Five particles with a Gaussian well: the lowest level of each permutation symmetry

Five particles of equal mass move in the three-dimensional continuum at zero total momentum, with H = Σpᵢ²/2m + Σv(rᵢⱼ) over 10 pairs and v(r) = −4 exp(−r²). Units are ħ = m = 1. Functions of their positions are sorted by Young diagrams, from the symmetric [5] to the antisymmetric [1,1,1,1,1]. Bound the bottom E of the spectrum for each diagram. Which orderings follow?

Bounds and ranges are rounded outwards (lower ends down, upper ends up). Gaps come from the printed numbers.

Pairs. At zero total momentum H is the sum over pairs of ap² + v with a = 2/5 (Hall–Post), so an even pair is above that operator's lowest even level, and an odd pair above its lowest odd one (0 if there is none). These are at least −1.018 and 0. On average, even pairs outnumber odd ones by the diagram's content, Σ(column − row).
Stars. H is also half the sum, over each choice of a central particle, of the others moving independently around it in ap² + v with a = 1/4 (Lévy-Leblond). They must fill its levels as if each column of the diagram were one kind of fermion. Let Fₙ be the sum of the lowest n states; labels such as 1p count the levels within a partial wave. A column of length n then contributes [(5 − n)Fₙ + nFₙ₋₁]/2. The lowest states are at or above −1.498 (1s) and −0.262 (1p ×3).
diagram | content | even, odd pairs | pairs: E ≥
[5] | 10 | 10, 0 | −10.18
[4,1] | 5 | 7.5, 2.5 | −7.64
[3,2] | 2 | 6, 4 | −6.11
[3,1,1] | 0 | 5, 5 | −5.09
[2,2,1] | −2 | 4, 6 | −4.08
[2,1,1,1] | −5 | 2.5, 7.5 | −2.55
[1,1,1,1,1] | −10 | 0, 10 | 0
Stars beat pairs for none of these; for [1,1,1,1,1] they give 2.5 F₄ ≥ −5.71.

Upper bounds come from one determinant for each column, a product that has exactly that symmetry because the columns fill nested sets of oscillator orbitals, the lowest being exp(−r²/2s), filled in the order x, y, z, xx, xy, xz, yy, …. With Q quanta, their internal kinetic energy is (Q + 6)/2s, and their potential energy is a sum of Talmi integrals Iₖ, the means of v in the densities r²ᵏ exp(−r²/2s). As v is concave in r², any tangent α + λr² lies above it, and that solvable problem bounds E from the same side (envelope theory). The gap to the best lower bound is relative to the size of the lower bound. Where no s binds, separated particles give 0.
diagram | Q | ⟨V⟩ | s | E ≤ | envelope: E ≤ | gap
[5] | 0 | 10I₀ | 0.272 | −9.81 | −7.03 | 3.6%
[4,1] | 1 | (15/2)I₀ + (5/2)I₁ | 0.312 | −6.25 | −2.68 | 18%
[3,2] | 2 | (23/4)I₀ + (7/2)I₁ + (3/4)I₂ | 0.372 | −3.14 | – | 49%
[3,1,1] | 2 | 5I₀ + 5I₁ | 0.367 | −2.91 | – | 43%
[2,2,1] | 3 | (7/2)I₀ + (11/2)I₁ + I₂ | 0.476 | −0.19 | – | 95%
[2,1,1,1] | 3 | (5/2)I₀ + (15/2)I₁ | – | 0 | – | –
[1,1,1,1,1] | 5 | (81/8)I₁ − (11/4)I₂ + (21/8)I₃ | – | 0 | – | –

What follows. The bounds order 16 of the 21 pairs of diagrams, through chains of these steps: [5] is below [4,1]; [4,1] is below [3,2], [3,1,1] and [2,2,1]; [3,2] and [3,1,1] are below [2,1,1,1] and [1,1,1,1,1]; [2,2,1] is below [1,1,1,1,1]. The step from [5] to [4,1] costs between 2.1 and 4.0.